Shooting with a truncated series for a quadratic-plus-quartic potential in two dimensions

(a) A particle in two dimensions has H = −∇² + V with V = 4r⁴ − 2r² (ħ²/2m = 1). E₀ is its lowest energy. Enclose E₀ with a few terms of a Taylor series.
(b) E₀ is its lowest energy with angular momentum ℓ = 1. The rest is as in (a).
(c) E₀ is its lowest energy with angular momentum ℓ = 3. The rest is as in (a).

(a) The ground state has no node, so work among radial states. Here ∇²ψ = ψ″ + ψ′/r, with weight r.

Solve (H − E)Pφ = 0 by a series P = Σcₙrⁿ with c₀ = 1, and cut it off, leaving (H − E)Pφ = Rφ. If P > 0 and R ≥ 0, Barta's inequality gives E₀ ≥ E. If R ≤ 0 up to a first zero of P, then Pφ cut off there is a trial state, and E₀ ≤ E.

With E = 2 and φ = e^(−r²/2), n²cₙ = (2n − 4)cₙ₋₂ − 3cₙ₋₄ + 4cₙ₋₆. So c₂ = 0/4 = 0, c₄ = (−3)/16 = −3/16 and c₆ = (−3/2 + 4)/36 = 5/72. Stopping there,
  P = 5r⁶/72 − 3r⁴/16 + 1 = (r² − 3)²(5r²/72 + 5/48) + r⁴/8 + 1/16 > 0
  R = 5r¹⁰/18 − 23r⁸/24 + 67r⁶/48 = (5/18)r⁶(r² − 69/40)² + 1093r⁶/1920 ≥ 0
so E₀ ≥ 2.

With E = 16/5 and φ = e^(−r²), n²cₙ = (4n − 36/5)cₙ₋₂ − 6cₙ₋₄ + 4cₙ₋₆. So c₂ = (4/5)/4 = 1/5 and c₄ = (44/25 − 6)/16 = −53/200. Stopping there,
  P(2) = 1 + 4/5 − 106/25 < 0
  −R = 53r⁸/50 − 239r⁶/100 + 413r⁴/250 = (53/50)r⁴(r² − 239/212)² + 64619r⁴/212000 ≥ 0 up to r = 2
so E₀ ≤ 16/5 = 3.2.

So 2.00 ≤ E₀ ≤ 3.20, a gap of 39% of the zero-point energy (3.10). Numerically (uncertified) E₀ ≈ 2.847. On the same scale the lower bound misses it by 27%, and the upper by 11%.

(b) Writing ψ = re^(iθ)f(r) makes f a radial function in 4 dimensions, with ∇²f = f″ + 3f′/r and weight r³.

With E = 6 and φ = e^(−3r²/4), n(n + 2)cₙ = (3n − 6)cₙ₋₂ − (17/4)cₙ₋₄ + 4cₙ₋₆. So c₂ = 0/8 = 0, c₄ = (−17/4)/24 = −17/96 and c₆ = (−17/8 + 4)/48 = 5/128. Stopping there,
  P = 5r⁶/128 − 17r⁴/96 + 1 = (5/128)r²(r² − 4)² + (13/96)(r² − 30/13)² + 29/104 > 0
  R = 5r¹⁰/32 − 1343r⁸/1536 + 559r⁶/384 = (5/32)r⁶(r² − 3)² + 97r⁸/1536 + 19r⁶/384 ≥ 0
so E₀ ≥ 6.

With E = 15/2 and φ = e^(−3r²/2), n(n + 2)cₙ = (6n − 15/2)cₙ₋₂ − 11cₙ₋₄ + 4cₙ₋₆. So c₂ = (9/2)/8 = 9/16, c₄ = (297/32 − 11)/24 = −55/768 and c₆ = (−1045/512 − 99/16 + 4)/48 = −2165/24576. Stopping there,
  P(2) = 1 + 9/4 − 55/48 − 2165/384 < 0
  −R = 2165r¹⁰/6144 − 16775r⁸/24576 + 26053r⁶/49152 = (2165/6144)r⁶(r² − 1)² + 545r⁸/24576 + 2911r⁶/16384 ≥ 0 up to r = 2
so E₀ ≤ 15/2 = 7.5.

So 6.00 ≤ E₀ ≤ 7.50, a gap of 20% of the height above the bottom of the well (7.33). Numerically (uncertified) E₀ ≈ 7.077. On the same scale the lower bound misses it by 15%, and the upper by 5.8%.

(c) Writing ψ = r³e^(3iθ)f(r) makes f a radial function in 8 dimensions, with ∇²f = f″ + 7f′/r and weight r⁷.

With E = 16 and φ = e^(−2r²), n(n + 6)cₙ = 8ncₙ₋₂ − 18cₙ₋₄ + 4cₙ₋₆. So c₂ = 16/16 = 1 and c₄ = (32 − 18)/40 = 7/20. Stopping there,
  P = 7r⁴/20 + r² + 1 > 0
  R = 7r⁸/5 − 23r⁶/10 + 14r⁴/5 = (7/5)r⁴(r² − 23/28)² + 1039r⁴/560 ≥ 0
so E₀ ≥ 16.

With E = 19 and φ = e^(−3r²/2), n(n + 6)cₙ = (6n − 7)cₙ₋₂ − 11cₙ₋₄ + 4cₙ₋₆. So c₂ = 5/16 and c₄ = (85/16 − 11)/40 = −91/640. Stopping there,
  P(3) = 1 + 45/16 − 7371/640 < 0
  −R = 91r⁸/160 − 1801r⁶/640 + 2279r⁴/640 = (91/160)r⁴(r² − 5/2)² + 19r⁶/640 + r⁴/160 ≥ 0 up to r = 3
so E₀ ≤ 19.

So 16.0 ≤ E₀ ≤ 19.0, a gap of 16% of the height above the bottom of the well (18.2). Numerically (uncertified) E₀ ≈ 17.94. On the same scale the lower bound misses it by 11%, and the upper by 5.8%.